Ground-space overlaps and the gap of a 5-state chain with a matrix-product ground state

On an infinite chain with the states |0⟩, |1⟩, |2⟩, |3⟩, |4⟩, Ω has amplitudes ⋯A(s₁)A(s₂)⋯, where
A(0) = [[1,0,0], [0,1,0], [0,0,−1]]
A(1) = [[0,0,1], [2,0,0], [0,−1,0]]
A(2) = [[0,0,1], [1,0,0], [0,−2,0]]
A(3) = [[0,2,0], [0,0,2], [2,0,0]]
A(4) = [[0,0,2], [−1,0,0], [0,−1,0]]
In H = Σhᵢ, each h projects 2 adjacent sites on the kernel of their density matrix in Ω. Bound the bulk gap Δ.

All bounds are rounded outwards (lower ones down, upper ones up). Percentages come from the printed bounds.

The entries of A(s₁)A(s₂) give the 2-site states that occur in Ω:
(1,1): |00⟩ + 2|13⟩ + 2|23⟩ + 4|31⟩ + 2|32⟩ − 2|34⟩ + 4|43⟩
(1,2): 2|03⟩ − |11⟩ − 2|12⟩ − |14⟩ − |21⟩ − 2|22⟩ − |24⟩ + 2|30⟩ − 2|41⟩ − 4|42⟩ − 2|44⟩
(1,3): |01⟩ + |02⟩ + 2|04⟩ − |10⟩ − |20⟩ + 4|33⟩ − 2|40⟩
(2,1): 2|01⟩ + |02⟩ − |04⟩ + 2|10⟩ + |20⟩ + 4|33⟩ − |40⟩
(2,2): |00⟩ + 4|13⟩ + 2|23⟩ − 2|31⟩ − 4|32⟩ − 2|34⟩ − 2|43⟩
(2,3): 2|03⟩ + 2|11⟩ + 2|12⟩ + 4|14⟩ + |21⟩ + |22⟩ + 2|24⟩ − 2|30⟩ − |41⟩ − |42⟩ − 2|44⟩
(3,1): −2|03⟩ − 2|11⟩ − |12⟩ + |14⟩ − 4|21⟩ − 2|22⟩ + 2|24⟩ + 2|30⟩ − 2|41⟩ − |42⟩ + |44⟩
(3,2): |01⟩ + 2|02⟩ + |04⟩ − |10⟩ − 2|20⟩ + 4|33⟩ − |40⟩
(3,3): |00⟩ − 2|13⟩ − 4|23⟩ + 2|31⟩ + 2|32⟩ + 4|34⟩ − 2|43⟩
They span 9 of 25 dimensions. Products of length 2 span all 3×3 matrices and 3 sites have exactly 9 zero-energy states. So on any longer stretch those differ only by their end indices, and Ω is the infinite chain's only one.

Lower bounds. Let εₘ be the least nonzero level of m consecutive terms with open ends. Terms more than 1 apart commute, so their products are ≥ 0, and ‖h‖ ≤ 1. Squaring the block and adding its translates, as Knabe did, then gives Δ ≥ (mεₘ − 1)/(m − 1), which no length below makes positive. A semidefinite program also looks for a γ for which H² − γH splits into positive m-term pieces and positive distant products, so Δ ≥ γ.
m | largest matrix | εₘ ≥ | unknowns in the program | γ | seconds
2 | 47 | 0.0983 | 56 | fails (≈ −0.51) | 0.06
3 | 219 | 0.0930 | 2322 | fails (≈ −0.024) | 5

The transfer map E(X) = ΣA(s)XA(s)ᵀ is [[1,4,6], [6,1,4], [4,6,1]] on X₁₁,X₂₂,X₃₃ and [[1,4,1], [−3,−1,4], [4,−5,−1]] on X₁₂,X₂₃,X₃₁ (likewise transposed). From (x − 11)(x² + 8x + 19)(x³ + x² + 27x − 92)² = 0 its top eigenvalue is λ = 11, with left eigenvector L = diag(1, 1, 1) and right R = diag(1, 1, 1). The next in modulus is 6.01e^(±0.60πi), so the correlation length is 1.65.

Inner products of n-site ground states are entries of Eⁿ, here block by block:
E²: [[49,44,28], [28,49,44], [44,28,49]]; [[−7,−5,16], [16,−31,−11], [15,26,−15]]
E³: [[425,408,498], [498,425,408], [408,498,425]]; [[72,−103,−43], [65,150,−97], [−123,109,134]]
They fix δ = ‖G_XY G_YZ − G_XYZ‖, where G projects on the zero-energy states of adjacent stretches X, Y, Z. Following Fannes, Nachtergaele and Werner, cover the chain by blocks XY of m terms, s = |X| = |Z| sites apart. Each is at least εₘ(1 − G), and those projectors add up to an operator with gap at least 1 − 2δ. Averaging over the s placements gives Δ ≥ (s/m)εₘ(1 − 2δ):
2+1+2 sites: δ ≤ 0.788, no bound
2+2+2 sites: δ ≤ 0.457, Δ ≥ (2/3)·0.0930·0.086 ≥ 0.00533
Nachtergaele's martingale method instead sorts an excitation by the leftmost site Z at which it leaves the ground space. If YZ has n sites and m terms, X is infinite and δ√n < 1, then Δ ≥ εₘ(1 − δ√n)²/m:
∞+2+1 sites: δ ≤ 0.465, δ√3 ≤ 0.806, Δ ≥ 0.0983·0.194²/2 ≥ 0.00184
∞+3+1 sites: δ ≤ 0.271, δ√4 ≤ 0.542, Δ ≥ 0.0930·0.458²/3 ≥ 0.00650

One site has density matrix [[3,0,0,0,0], [0,6,5,0,1], [0,5,6,0,3], [0,0,0,12,0], [0,1,3,0,6]]/33. A single mode Σₓe^(ikx)(Oₓ − ⟨O⟩)Ω is orthogonal to Ω, so Δ is at most its energy f/S, where f and S are the Fourier sums over all x of ⟨O₀†HOₓ⟩ and of the connected Cₓ = ⟨O₀†Oₓ⟩. The 9 best distinct bounds from the |s⟩⟨t|, with k the best multiple of π/2 or π/3 for each O:
O | ⟨O⟩ | C₀, C₁, C₂ | f | k | S | Δ ≤
|1⟩⟨3| | 0 | 4/11, −4/363, −36/1331 | 0.391 − 0.0659 cos k | π/2 | 0.422 | 0.927
|1⟩⟨4| | 1/33 | 197/1089, −13/1089, 13/11979 | 0.20148 + 0.010655 cos k | π | 73/363 | 0.949
|3⟩⟨0| | 0 | 1/11, −4/363, −32/3993 | 0.06582 − 0.01762 cos k | 2π/3 | 0.1263 | 0.591
|3⟩⟨1| | 0 | 2/11, −4/363, −36/1331 | 0.1324 − 0.001797 cos k | 2π/3 | 0.2506 | 0.532
|3⟩⟨2| | 0 | 2/11, −4/121, −68/3993 | 0.1323 − 0.02322 cos k | 2π/3 | 0.2688 | 0.536
|3⟩⟨3| | 4/11 | 28/121, 0, 0 | 0.2633 − 0.06992 cos k | 0 | 28/121 | 0.836
|3⟩⟨4| | 0 | 2/11, −4/121, −116/3993 | 0.1303 − 0.02735 cos k | 2π/3 | 0.2746 | 0.525
|4⟩⟨0| | 0 | 1/11, −4/363, 3/1331 | 0.0942 − 0.00645 cos k | π | 667/5863 | 0.885
|4⟩⟨3| | 0 | 4/11, −4/121, −116/3993 | 0.3767 − 0.03016 cos k | 2π/3 | 0.4564 | 0.859
Optimizing a plane wave of one tensor that replaces the A's on 1, 2, 3 sites (36, 180, 900 parameters, 7 s) gives Δ ≤ 0.0959, 0.0789, 0.0759 at k = 29π/48.

So 0.00650 ≤ Δ ≤ 0.0759, a width of 91% of the upper bound. Overlapping blocks reach 7.0% of the upper bound, and the martingale method 8.6%.